Temple and Schur bounds for Fe₃ as a triangle

All 3 sites are Fe³⁺ (s = 5/2). H = Σ J Sᵢ·Sⱼ over 3 bonds (model values, cm⁻¹):
J = 20 on 2–3
J = 18 on 1–2
J = 16 on 1–3
Bound E(S), the lowest energy of total spin S, and find the ground state's spin.

Bounds are rounded outwards (lower ones down, upper ones up), and the squared elements w and the terms of Schur's sum are rounded up. Errors and differences come from the printed numbers.

With S(…) summing spins, H is H₀ = 16 S₁·S₃ + 18 S(1,3)·S₂ plus V = 2 S₂·S₃. If S(1,3) has spin a, H₀ has Kambe's levels ε = −a(a+1) + 9 S(S+1) − 218.75. Also 2 S₂·S₃ ≥ −2×(5/2)×(5/2 + 1) = −17.5.

By Weyl, a sector's nth level is at least its nth ε − 17.5; ρ is this bound for n = 2. Its first Kambe state has ⟨H⟩ = η ≥ E, where each bond of V adds J × projection factors × the dot product of the groups it joins. V's squared elements w to other states follow from 6j symbols, and only nonzero ones are listed. Temple gives E ≥ η − Σw/(ρ − η) if η < ρ. The Schur complement gives E ≥ L if L < ρ and Σ w/(ε − 17.5 − L) ≤ η − L.

S = 3/2, 4 multiplets: a = 4 at ε = −205, 3 at −197, 2 at −191, 1 at −187.
  η = −205 + 2×(1/2)×(−25/2) = −217.5, and ρ = −214.5.
  To a = 3 at −197: w = 2²×75/28 < 10.715
  Temple: E ≥ −217.5 − 10.715/3 ≥ −221.072.
  Schur: L = −219.601 works, as 10.715/5.101 ≤ 2.10057 ≤ 2.101.

S = 1/2, 2 multiplets: a = 3 at ε = −224, 2 at −218.
  η = −224 + 2×(1/2)×(−10) = −234, and ρ = −235.5.
  To a = 2 at −218: w = 2²×27/16 = 6.75
  Temple fails, as η ≥ ρ.
  Schur: L = −237.455 works, as 6.75/1.955 ≤ 3.4527 ≤ 3.455.

Diagonalization certifies −218.4141 ≤ E(3/2) ≤ −218.4140. Errors from that upper end, relative to η − E ≈ −217.5 + 218.414 = 0.914, with Schur and Ritz keeping the lowest Kambe states exactly:
  Weyl: ≥ −222.5 (447%)
  Temple: ≥ −221.072 (291%)
  1 state: ≥ −219.601 (130%), ≤ −217.5 (100%)
  2 states: ≥ −218.516 (11%), ≤ −218.334 (8.8%)
  3 states: ≥ −218.4194 (0.59%), ≤ −218.4093 (0.51%)
Second-order perturbation theory, −217.5 − 10.715/8 ≈ −218.839, is too low by 46% of η − E.

For other spins Weyl gives E(5/2) ≥ −187.5 from a = 5, E(7/2) ≥ −124.5 from a = 5, E(9/2) ≥ −43.5 from a = 5, and no less for the rest. So S = 1/2 is lowest, by between −218.4141 + 234 = 15.5859 and −218.414 + 237.455 = 19.041 cm⁻¹.